Periodic minorants for the fluxonium potential 0.5φ² − 6 cos φ + 0.6 cos 2φ

A Josephson junction shunted by an inductor, at zero flux, has H = 4n² + V in units of its charging energy, with V = 0.5φ² − 6 cos φ + 0.6 cos 2φ. Here n = −i d/dφ, and φ runs over the whole line. Bound the two lowest levels, E₀ and E₁.

Bounds, including those on π² and E₁ − E₀, are rounded outwards (lower ones down, upper ones up). Gaps come from the printed numbers.

Replacing the cosines by −6.6 leaves an oscillator of frequency √8, so E₀ ≥ −5.19 and E₁ ≥ −2.36. To do better, take a whole number M, put z = cos(φ/M), and keep the first J of the positive terms in φ² = M²[2(1 − z) + (1/3)(1 − z)² + (4/45)(1 − z)³ + …], for |φ| ≤ πM. Neumann cuts at ±πM only lower the levels, so in each parity the lesser of the inner level and the least V outside is a lower bound. With M = 3, V > 37.5 outside, as π² > 9.8, and J = 1 gives V ≥ 19.2z⁶ − 28.8z⁴ − 24z³ + 10.8z² + 9z + 8.4 inside. The inner problem's lowest even and odd states ψ have the sign of a factor G, so μₜ = ∫zᵗGψ dφ are moments of a positive measure (Handy and Bessis). Write (H − E)Gh(z) = GR, with primes for d/dz. Then ∫GRψ dφ = 0 is their recursion.
For E₀, with G = 1 and μ₀ = 1:
  R = ((4/9)z² − 4/9)h″ + (4/9)zh′ + (19.2z⁶ − 28.8z⁴ − 24z³ + 10.8z² + 9z + 8.4 − E)h
  19.2μₜ₊₆ − 28.8μₜ₊₄ − 24μₜ₊₃ + 10.8μₜ₊₂ + 9μₜ₊₁ + [(2/45)(10t² + 189) − E]μₜ − (4/9)t(t − 1)μₜ₋₂ = 0
  μ₆ = (−42 + 5E − 45μ₁ − 54μ₂ + 120μ₃ + 144μ₄)/96
  μ₇ = (−398μ₁ + 45Eμ₁ − 405μ₂ − 486μ₃ + 1080μ₄ + 1296μ₅)/864
  μ₈ = (−1054 + 135E − 1215μ₁ − 2374μ₂ + 90Eμ₂ + 2430μ₃ + 2916μ₄ + 2160μ₅)/1728
At E = −2.7,
  h = z⁴ − 2z³ + 1.6z² − 0.66z + 0.147
  h′ = 4z³ − 6z² + 3.2z − 0.66
  h″ = 12z² − 12z + 3.2
  R = 19.2z¹⁰ − 38.4z⁹ + 1.92z⁸ + 20.928z⁷ + 15.5424z⁶ − 31.992z⁵ + (327347/11250)z⁴ − 26.456z³ + (245671/22500)z² − 0.963z + 18853/90000
R is positive for −1 < z < 1. As h > 0 too, the local energy E + R/h exceeds E, and E₀ > −2.7 (Barta).
For E₁, with G = sin(φ/6) and μ₀ = 1:
  R = ((4/9)z² − 4/9)h″ + ((8/9)z + 4/9)h′ + (19.2z⁶ − 28.8z⁴ − 24z³ + 10.8z² + 9z + 383/45 − E)h
  19.2μₜ₊₆ − 28.8μₜ₊₄ − 24μₜ₊₃ + 10.8μₜ₊₂ + 9μₜ₊₁ + [(1/45)(20t² + 20t + 383) − E]μₜ + (4/9)tμₜ₋₁ − (4/9)t(t − 1)μₜ₋₂ = 0
  μ₆ = (−383 + 45E − 405μ₁ − 486μ₂ + 1080μ₃ + 1296μ₄)/864
  μ₇ = (−20 − 423μ₁ + 45Eμ₁ − 405μ₂ − 486μ₃ + 1080μ₄ + 1296μ₅)/864
  μ₈ = (−1069 + 135E − 1295μ₁ − 2464μ₂ + 90Eμ₂ + 2430μ₃ + 2916μ₄ + 2160μ₅)/1728
At E = 3.7,
  h = z⁸ − 0.6z⁶ + 0.4z⁵ + 0.3z⁴ − 0.04z³ + 0.06z² − 0.026z + 0.025
  h′ = 8z⁷ − 3.6z⁵ + 2z⁴ + 1.2z³ − 0.12z² + 0.12z − 0.026
  h″ = 56z⁶ − 18z⁴ + 8z³ + 3.6z² − 0.24z + 0.12
  R = 19.2z¹⁴ − 40.32z¹² − 16.32z¹¹ + 33.84z¹⁰ + 11.112z⁹ + (29797/2250)z⁸ − (22903/5625)z⁷ − (72953/2250)z⁶ + (81389/11250)z⁵ + (59359/4500)z⁴ − 3.7688z³ − (1753/1500)z² + 0.2368z + 997/18000
R is positive for −1 < z < 1, with minimum 0.0021 at z ≈ 0.955. Also h > 0, so E₁ > 3.7.

The table has the best bounds found for other M and J too, each with an exactly checked h. Diagonalization guides the choice of M, E and the highest moment, and the times leave out the lower orders run first. The gap is from E₀'s lower bound to its best upper bound, which is given below, relative to E₁ − E₀ ≈ 6.09.

M | J | highest moment in either parity | E₀ ≥ | E₁ ≥ | gap | seconds
3 | 1 | 24 | −2.3158 | 3.743 | 0.0010 | 0.5
3 | 2 | 24 | −2.30993 | 3.7769 | 5.2×10⁻⁵ | 0.6
4 | 1 | 32 | −2.3131 | 3.759 | 5.7×10⁻⁴ | 1
4 | 3 | 40 | −2.3096189 | 3.779786 | 8.8×10⁻⁷ | 2
5 | 4 | 40 | −2.309613638 | 3.7798601 | 1.6×10⁻⁸ | 3
6 | 8 | 48 | −2.3096151 | 3.77986270 | 2.6×10⁻⁷ | 5

For M = 4 and J = 3 the potential is (3456z⁸ − 6912z⁶ + 2160z⁴ − 32z³ + 1512z² − 1056z + 629)/45. Moments up to z⁸, z¹², z¹⁶, z²⁰, z²⁴ and z³² give E₀ ≥ −5.5, −2.64, −2.3186, −2.3125, −2.309695 and −2.3096189.

From above, a Gaussian of variance v, and φ times it, have the energies
  1/v + 0.5v − 6 exp(−0.5v) + 0.6 exp(−2v)
  3/v + 1.5v − 6(1 − v) exp(−0.5v) + 0.6(1 − 4v) exp(−2v)

oscillator states of each parity | v | E₀ ≤ | E₁ ≤
1 | 0.7 | −2.3015 | 3.801
4 | 0.7 | −2.3096044 | 3.78033
12 | 0.7 | −2.309613539 | 3.77986290
45 | 0.6 | −2.309613539 | 3.77986290

So the best bounds put the transition energy E₁ − E₀ in [6.089476239, 6.089476538].